Is the CCSD density matrix that of any state? H₃GeNH₂ with Ge–N at 3.7 Å, (8e, 8o)

The model geometry is Cs, with these bond lengths in Å: Ge–N 1.83; N–H1, N–H2 1.01; Ge–H3 1.55; Ge–H4, Ge–H5 1.54. Angles: H3–Ge–N 115°, H4–Ge–N 107°, H1–N–Ge 116°. Dihedrals: H3–Ge–N–H1 66°, H4–Ge–N–H1 −55°, H5–Ge–N–H1 −173°. From there Ge–N is set to 3.7 Å, the pieces moving rigidly. H is the Coulomb Hamiltonian of 8 electrons in the 8 natural orbitals of a ¹A′ CASSCF/def2-SVP solution, with 18 inner orbitals (13 a′, 5 a″) kept full. This finite model is defined by its integrals in double precision, and its lower bounds say nothing about the continuum.

Orbitals (Cs labels; main atomic weights):
1 (a′): σ(N–H); N 2p 51%, H1/H2 1s 35%
2 (a″): σ(N–H); N 2p 59%, H1/H2 1s 40%
3 (a′): σ(Ge–H3); H3 1s 53%, Ge 4p 34%
4 (a′): σ(Ge–N); N 2p 51%, Ge 4p 38%
5 (a′): σ*(Ge–N); N 2p 48%, Ge 4p 39%
6 (a′): σ*(N–H); H1/H2 1s 55%, N 2s 20%
7 (a′): σ*(Ge–H3); H3 1s 42%, Ge 4p 39%
8 (a″): σ*(N–H); H1/H2 1s 58%, N 2p 36%

The determinant Φ with occupations |22220000⟩ lies at −2132.1681 hartree. E is H's lowest singlet eigenvalue, in millihartree (mEh) from there, and −E will be called the correlation energy. Which positivity conditions do the CCSD moments break, and does that take the CCSD energy below E?

Energy bounds are rounded outwards (lower ones down, upper ones up), and the Hartree–Fock, MP2, CCSD and CCSD(T) energies towards E. The bounds' gaps, and the percentages that follow, come from the printed numbers.

⟨H⟩ is linear in the one- and two-electron density matrices (the moments), so its minimum under conditions that every state obeys is a lower bound, here certified in interval arithmetic. The minimizing moments are called the optimum. With annihilators a, occupations n = a†a and their total N, ⟨B†B⟩ ≥ 0 for any linear combination B of monomials aa (D), a†a† (Q) or a†a (G). For aaa (T1) or a†aa (T2), the three-electron terms cancel in ⟨B†B + BB†⟩ ≥ 0. The moments are spin-invariant, and obey the sum rules ⟨X(N − 8)⟩ = ⟨XS_z⟩ = 0 for X = 1 or a†a.

Full CI (924 ¹A′ functions) gives a state Ψ with the leading weights |22220000⟩ 0.595, |22202000⟩ 0.370, |22020020⟩ 0.0057, |11220101⟩ 0.0051, |22002020⟩ 0.0036, |11202101⟩ 0.0033. Ψ proves E ≤ −207.153 and is numerically exact, so a lower bound's gap to that is its own slack. MP2, CCSD (iterated from the CISD amplitudes) and CCSD(T) are floating-point values for the same H, on the restricted Hartree–Fock solution that Φ relaxes to. Its HOMO–LUMO gap is 0.21 hartree. In mEh from Φ, it lies at −2.238, MP2 at −141.428, CCSD at −206.102 and CCSD(T) at −207.477.

The CCSD moments are symmetrized matrix elements between its left (Λ) and right states. They obey the sum rules and give its energy, but since the two states differ, squares need not be positive. Like the optima, they are uncertified. In this selection, n with no arrow counts both spins, and S is an orbital's spin.
rounded mean of | Ψ | CCSD | DQG+T1+T2 | DQG
n₁ | 1.978 | 1.978 | 1.978 | 1.974
n₂ | 1.978 | 1.978 | 1.978 | 1.976
n₃ | 1.978 | 1.979 | 1.978 | 1.977
n₄ | 1.232 | 1.225 | 1.232 | 1.236
n₅ | 0.769 | 0.775 | 0.768 | 0.766
n₆ | 0.023 | 0.023 | 0.023 | 0.026
n₇ | 0.022 | 0.020 | 0.022 | 0.022
n₈ | 0.021 | 0.021 | 0.021 | 0.024
a†₅↑a†₅↓a₄↓a₄↑ | −0.484 | −0.485 | −0.484 | −0.485
a†₇↑a†₇↓a₃↓a₃↑ | −0.097 | −0.097 | −0.097 | −0.097
a†₈↑a†₈↓a₂↓a₂↑ | −0.070 | −0.070 | −0.070 | −0.078
S₁·S₂ | −0.005 | −0.005 | −0.005 | −0.007

An eigenvalue is the least value of a condition's mean square over B with coefficients of norm 1. For the CCSD moments:
condition | eigenvalue | its operator B
D | −0.00064 | 0.51 a₇↓a₇↑ − 0.48 a₇↓a₅↑ + 0.48 a₇↑a₅↓ + 0.36 a₅↓a₅↑ + 0.30 a₄↓a₄↑ + …
Q | −0.00052 | 0.50 a†₃↑a†₃↓ + 0.46 a†₃↑a†₄↓ − 0.46 a†₃↓a†₄↑ + 0.39 a†₄↑a†₄↓ + 0.32 a†₅↑a†₅↓ + …
G | −0.0013 | 0.39 a†₄↑a₅↑ + 0.39 a†₄↓a₅↓ − 0.32 a†₂↑a₈↑ − 0.32 a†₂↓a₈↓ − 0.31 a†₁↑a₆↑ + …
T1 | −0.00039 | 0.46 a₇↓a₅↑a₃↑ − 0.44 a₇↑a₅↓a₃↑ + 0.44 a₅↓a₅↑a₃↑ + 0.37 a₅↓a₅↑a₄↑ + 0.34 a₄↓a₄↑a₃↑ + …
T2 | −0.0068 | 0.58 a†₄↓a₅↓a₅↑ − 0.44 n₅↓a₄↑ − 0.44 n₅↑a₄↑ + 0.32 n₄↓a₄↑ − 0.17 n₆↓a₄↑ + …

CCSD violates D, for example on orbitals 4 [σ(Ge–N)], 5 [σ*(Ge–N)] and 7 [σ*(Ge–H3)]. Take B₁ = a₄↓a₄↑, B₂ = a₅↓a₅↑ and B₃ = a₇↓a₅↑.
rounded mean of | Ψ | CCSD
B₁†B₁ = n₄↑n₄↓ | 0.61392 | 0.61066
B₂†B₂ = n₅↑n₅↓ | 0.38205 | 0.38524
B₃†B₃ = n₅↑n₇↓ | 0.00448 | 0.00037
B₁†B₂ = a†₄↑a†₄↓a₅↓a₅↑ | −0.48367 | −0.48488
B₁†B₃ = a†₄↑a†₄↓a₇↓a₅↑ | 0.00302 | 0.00473
B₂†B₃ = n₅↑a†₅↓a₇↓ | −0.00137 | −0.00321
For B = 4B₁ + 5B₂ − 5B₃, the last column gives ⟨B†B⟩ = 16×0.61066 + 25×0.38524 + 25×0.00037 − 40×0.48488 − 40×0.00473 + 50×0.00321 = −0.01309, against 0.08687 in Ψ.

CCSD violates Q, for example on orbitals 3 [σ(Ge–H3)], 4 [σ(Ge–N)] and 5 [σ*(Ge–N)]. Take B₁ = a†₅↑a†₅↓, B₂ = a†₄↑a†₄↓ and B₃ = a†₃↑a†₄↓.
rounded mean of | Ψ | CCSD
B₁†B₁ = (1−n₅↑)(1−n₅↓) = 1 − n₅↑ − n₅↓ + n₅↑n₅↓ | 0.61349 | 0.61029
B₂†B₂ = (1−n₄↑)(1−n₄↓) = 1 − n₄↑ − n₄↓ + n₄↑n₄↓ | 0.38188 | 0.38520
B₃†B₃ = (1−n₃↑)(1−n₄↓) = 1 − n₃↑ − n₄↓ + n₃↑n₄↓ | 0.00427 | 0.00022
B₁†B₂ = a₅↓a₅↑a†₄↑a†₄↓ = a†₄↑a†₄↓a₅↓a₅↑ | −0.48367 | −0.48488
B₁†B₃ = a₅↓a₅↑a†₃↑a†₄↓ = a†₃↑a†₄↓a₅↓a₅↑ | −0.00202 | −0.00529
B₂†B₃ = −(1 − n₄↓)a†₃↑a₄↑ | 0.00088 | 0.00386
For B = 4B₁ + 5B₂ + 4B₃, the last column gives ⟨B†B⟩ = 16×0.61029 + 25×0.38520 + 16×0.00022 − 40×0.48488 − 32×0.00529 + 40×0.00386 = −0.01192, against 0.05492 in Ψ.

CCSD violates G, for example on orbitals 3 [σ(Ge–H3)], 5 [σ*(Ge–N)] and 7 [σ*(Ge–H3)]. Take B₁ = a†₇↑a₃↓, B₂ = a†₃↑a₇↓ and B₃ = a†₃↑a₅↓.
rounded mean of | Ψ | CCSD
B₁†B₁ = n₃↓(1−n₇↑) = n₃↓ − n₃↓n₇↑ | 0.98849 | 0.98934
B₂†B₂ = (1−n₃↑)n₇↓ = n₇↓ − n₃↑n₇↓ | 0.01050 | 0.01003
B₃†B₃ = (1−n₃↑)n₅↓ = n₅↓ − n₃↑n₅↓ | 0.00454 | 0.00036
B₁†B₂ = a†₃↓a₇↑a†₃↑a₇↓ = −a†₃↑a†₃↓a₇↓a₇↑ | 0.09704 | 0.09710
B₁†B₃ = a†₃↓a₇↑a†₃↑a₅↓ = a†₃↑a†₃↓a₇↑a₅↓ | 0.01565 | 0.01425
B₂†B₃ = (1 − n₃↑)a†₇↓a₅↓ | 0.00153 | 0.00185
For B = B₁ − 11B₂ + 16B₃, the last column gives ⟨B†B⟩ = 0.98934 + 121×0.01003 + 256×0.00036 − 22×0.09710 + 32×0.01425 − 352×0.00185 = −0.03627, against 1.24859 in Ψ.

CCSD violates T1, for example on orbitals 4 [σ(Ge–N)], 5 [σ*(Ge–N)] and 7 [σ*(Ge–H3)]. Take B₁ = a₇↑a₅↓a₅↑, B₂ = a₇↑a₄↓a₄↑ and B₃ = a₅↑a₄↓a₄↑ (braces are anticommutators).
rounded mean of | Ψ | CCSD
{B₁†, B₁} = n₅↑n₅↓n₇↑ + (1−n₅↑)(1−n₅↓)(1−n₇↑) = 1 − n₅↑ − n₅↓ − n₇↑ + n₅↑n₅↓ + n₅↑n₇↑ + n₅↓n₇↑ | 0.61113 | 0.60040
{B₂†, B₂} = n₄↑n₄↓n₇↑ + (1−n₄↑)(1−n₄↓)(1−n₇↑) | 0.38418 | 0.39505
{B₃†, B₃} = n₄↑n₄↓n₅↑ + (1−n₄↑)(1−n₄↓)(1−n₅↑) | 0.00057 | 0.00039
{B₁†, B₂} = [n₇↑ + (1−n₇↑)]a†₅↑a†₅↓a₄↓a₄↑ = a†₅↑a†₅↓a₄↓a₄↑ | −0.48367 | −0.48488
{B₁†, B₃} = [n₅↑ + (1−n₅↑)]a†₅↓a†₇↑a₄↓a₄↑ = a†₅↓a†₇↑a₄↓a₄↑ | −0.00302 | −0.00473
{B₂†, B₃} = [n₄↑n₄↓ − (1−n₄↑)(1−n₄↓)]a†₇↑a₅↑ = −(1 − n₄↑ − n₄↓)a†₇↑a₅↑ | 0.00303 | 0.00519
For B = 4B₁ + 5B₂ − 13B₃, the last column gives ⟨B†B + BB†⟩ = 16×0.60040 + 25×0.39505 + 169×0.00039 − 40×0.48488 + 104×0.00473 − 130×0.00519 = −0.02942, against 0.05229 in Ψ.

CCSD violates T2, for example on orbitals 2 [σ(N–H)], 4 [σ(Ge–N)] and 5 [σ*(Ge–N)]. Take B₁ = a†₄↓a₅↓a₅↑, B₂ = n₂↑a₄↑, B₃ = n₅↑a₄↑ and B₄ = n₅↓a₄↑, with {B₁†, B₂} = 0.
rounded mean of | Ψ | CCSD
{B₁†, B₁} = (1−n₄↓)n₅↑n₅↓ + n₄↓(1−n₅↑)(1−n₅↓) = n₄↓ − n₄↓n₅↑ − n₄↓n₅↓ + n₅↑n₅↓ | 0.9951 | 0.9953
{B₂†, B₂} = n₂↑n₄↑ + n₂↑(1−n₄↑) | 0.9888 | 0.9889
{B₃†, B₃} = n₄↑n₅↑ + (1−n₄↑)n₅↑ | 0.3843 | 0.3875
{B₄†, B₄} = n₄↑n₅↓ + (1−n₄↑)n₅↓ | 0.3843 | 0.3875
{B₁†, B₃} = a†₅↑a₅↑a₄↑a†₅↑a†₅↓a₄↓ = −a†₅↑a†₅↓a₄↓a₄↑ | 0.4837 | 0.4849
{B₁†, B₄} = a†₅↓a₅↓a₄↑a†₅↑a†₅↓a₄↓ = −a†₅↑a†₅↓a₄↓a₄↑ | 0.4837 | 0.4849
{B₂†, B₃} = n₂↑n₄↑n₅↑ + n₂↑(1−n₄↑)n₅↑ = n₂↑n₅↑ | 0.3798 | 0.3871
{B₂†, B₄} = n₂↑n₄↑n₅↓ + n₂↑(1−n₄↑)n₅↓ = n₂↑n₅↓ | 0.3799 | 0.3873
{B₃†, B₄} = n₄↑n₅↑n₅↓ + (1−n₄↑)n₅↑n₅↓ = n₅↑n₅↓ | 0.3821 | 0.3852
For B = 4B₁ + 3B₂ − 4B₃ − 4B₄, the last column gives ⟨B†B + BB†⟩ = 16×0.9953 + 9×0.9889 + 16×0.3875 + 16×0.3875 − 32×0.4849 − 32×0.4849 − 24×0.3871 − 24×0.3873 + 32×0.3852 = −0.0679, against 0.1560 in Ψ.

The lower bounds L are:
conditions | L | gap over −E | seconds
DQ | −1365.237 | 559% | 0.5
DQG | −213.371 | 3.0% | 0.7
DQG+T1 | −207.942 | 0.38% | 1.6
DQG+T1+T2 | −207.243 | 0.043% | 11
Each comes with an identity ⟨H⟩ − L = a sum of squares, which holds for any moments that obey the sum rules. Split by condition, the certificates found give, in mEh:
certificate | moments | D | Q | G | T1 | T2 | rounding | ⟨H⟩ − L
DQ | Ψ | 566.135 | 591.948 | – | – | – | 0.001 | 1158.084
DQ | CCSD | 567.129 | 592.006 | – | – | – | 0.000 | 1159.135
DQG | Ψ | 0.730 | 0.634 | 4.854 | – | – | 0.000 | 6.218
DQG | CCSD | 0.745 | 0.386 | 6.138 | – | – | 0.000 | 7.269
DQG+T1 | Ψ | 0.036 | 0.047 | 0.339 | 0.365 | – | 0.002 | 0.789
DQG+T1 | CCSD | 0.044 | 0.053 | 1.212 | 0.532 | – | −0.001 | 1.840
DQG+T1+T2 | Ψ | 0.004 | 0.002 | 0.046 | 0.001 | 0.036 | 0.001 | 0.090
DQG+T1+T2 | CCSD | 0.086 | 0.105 | 0.323 | 0.038 | 0.589 | 0.000 | 1.141

CCSD is at least 1.051 mEh above E (about 0.51% of −E), although no state has its moments. Only DQG+T1+T2 shows that CCSD(T) is below E, and puts it at least 0.234 mEh below (about 0.11% of −E). MP2 is at least 65.725 mEh above E (about 32% of −E).